A donor in a parabolic well and a perpendicular magnetic field

The confinement has ω_z = 0.1, and B = 0.2 lies along z. In effective atomic units and without spin, H = ½(p + A)² + 0.005z² − 1/r, with A = (−0.1y, 0.1x, 0). Enclose E, the lowest level with L_z = m = −2 and odd parity under z → −z, in the 3D continuum.

Bounds, including intermediate ones, are rounded outwards (lower ones down, upper ones up). Gaps and percentages come from the printed numbers.

In this sector H = H₀ − 1/r with H₀ = ½p² + 0.005ρ² + 0.005z² − 0.2, where ρ² = x² + y². Its transverse frequency is 0.1. Its spectrum in the sector starts at E₀ = 3·0.1 + 1.5·0.1 − 0.2 = 0.25.

Dropping the harmonic terms leaves the Coulomb level n = 4, so E ≥ −1/32 − 0.2. By the diamagnetic inequality in the half-space z > 0, 0.355(p + A)² − 1/r ≥ −0.125/0.71. The rest of H is at least 0.1097, so E ≥ −0.0664. The tangent 0.005ρ² ≥ 0.1833 − 1.68/ρ² turns |m| = 2 into 0.8 and n into 2.8, so dropping the well in z, E ≥ −0.0805. Giving 0.165p² to the attraction puts its level n = 4 at −0.03125/0.33. Then H₀ − 0.165p² starts at 0.45·√0.67 − 0.2 ≥ 0.1683. Together, E ≥ 0.0736. From above, the trial function r³ e^(−λr) with nℓ = 4f has ⟨H⟩ = 0.5λ² − 0.25λ − 0.2 + 0.1125/λ², and λ = 0.76 gives E ≤ 0.0936.

To prove E ≥ ε, show that H − ε has no negative eigenvalue. For a share t of the kinetic energy, write H − ε = [t(p² + λ²)/2 − 1/r] + W. The bracket is diagonal in the Sturmians, which are Coulomb functions with the common exponent λ and ⟨1/r⟩ = 1. Its entries are tλn − 1, with n = radial nodes + ℓ + 1, so only the first few are negative. If W ≥ 0, then W ≥ WP(PWP)⁻¹PW for any projector P (Aronszajn), and with P on a few Sturmians that leaves a finite matrix. For one function φ, with w = ⟨s, Wφ⟩ on each Sturmian s, the determinant changes sign, so that one negative eigenvalue is lifted, if ⟨φ, Wφ⟩ + Σw²/(tλn − 1) < 0. Sturmians left out of a table have w = 0.

Take t = 0.3057, λ = 0.8 and ε = 0.0771. Then H₀ − 0.15285p² starts at 0.45·√0.6943 − 0.2 ≥ 0.17496. That is at least ε + tλ²/2 = 0.174924, so W ≥ 0. For the single Sturmian φ with nℓ = 4f,
  Wφ = [2.22176/r − 0.5971 + 0.005ρ² + 0.005z²]φ.
The table has each operator's element between s and φ at λ = 1. By scaling, w is their sum with the weights −0.5971/0.8 = −0.746375, 0.005/0.8³ ≈ 0.00976563 and 0.005/0.8³ ≈ 0.00976563, plus 2.22176 for s = φ.
s (nℓ) | overlap | ρ² | z² | w | tλn − 1 | w²/(tλn − 1)
4f | 4 | 60 | 30 | 0.11517 | −0.02176 | −0.60956
5f | −√2 | −45√2 | −45√2/2 | 0.12331 | 0.2228 | 0.068247
6f | 0 | 30 | 15 | 0.43945 | 0.46736 | 0.41321
6h | 0 | −12√5 | 12√5 | 0 | 0.46736 | 0
7f | 0 | −√30 | −√30/2 | −0.080233 | 0.71192 | 0.0090422
7h | 0 | 2√15 | −2√15 | 0 | 0.71192 | 0
The last column and ⟨φ, Wφ⟩ = 0.11517 add up to −0.0039 < 0. That lifts the bracket's only negative entry, so E ≥ 0.0771.

Now P takes all Sturmians with n ≤ N. The upper bound is Rayleigh–Ritz's in the same shells, with its own λ, and both are checked in interval arithmetic.
N | functions | λ | t | lower | upper | gap/binding | seconds, given λ
4 | 1 | 0.85 | 0.2855 | 0.0772 | 0.094 | 0.097 | 0.01
5 | 2 | 1.1 | 0.2049 | 0.07729 | 0.0816 | 0.025 | 0.02
6 | 4 | 1.3 | 0.1599 | 0.07734 | 0.0789 | 0.0090 | 0.03
8 | 9 | 1 | 0.233 | 0.077603 | 0.07774 | 7.9e-4 | 0.03
10 | 16 | 1.2 | 0.1803 | 0.077601 | 0.0776176 | 9.6e-5 | 0.03
13 | 30 | 1.2 | 0.1802 | 0.0776106 | 0.07761197 | 7.9e-6 | 0.05
17 | 56 | 1.5 | 0.12 | 0.0776119159 | 0.0776119172 | 7.5e-9 | 0.03
λ and t are only roughly tuned in each row, so a row can do worse than an earlier bound. The binding energy obeys 0.1723880828 ≤ E₀ − E ≤ 0.1723880841, and relative gaps use its lower end. The earlier lower bounds fall short of the best upper one by 179% (free atom), 84% (diamagnetic inequality), 92% (tangent), 2.3% (shared kinetic energy) and 0.30% (one-function projection).

The best Ritz function has ℓ = 3 alone (uncertified). Without the higher angular momenta, N = 10 gives 0.077601 ≤ E ≤ 0.0776176.

The best Ritz function's moments (uncertified), with the first trial's in brackets, are ⟨1/r⟩ ≈ 0.183 (0.190), ⟨ρ²⟩ ≈ 24.6 (26.0) and ⟨z²⟩ ≈ 12.3 (13.0).

Other levels, bounded the same way:
sector | level | lower | upper | level − E ≥ | ≤
m = 0, even in z | 1 | −0.48568 | −0.48567 | −0.56330 | −0.56328
m = 0, odd in z | 1 | −0.03459 | −0.03457 | −0.11221 | −0.11218
m = −1, even in z | 1 | −0.13459 | −0.13457 | −0.21221 | −0.21218

Varying a factor on the confining frequencies:
factor | E₀ | binding at least | at most
0.3 | 0.145 | 0.14152 | 0.14154
0.7 | 0.205 | 0.16273 | 0.16275
1 | 0.25 | 0.17238 | 0.17239
1.4 | 0.31 | 0.18136 | 0.18137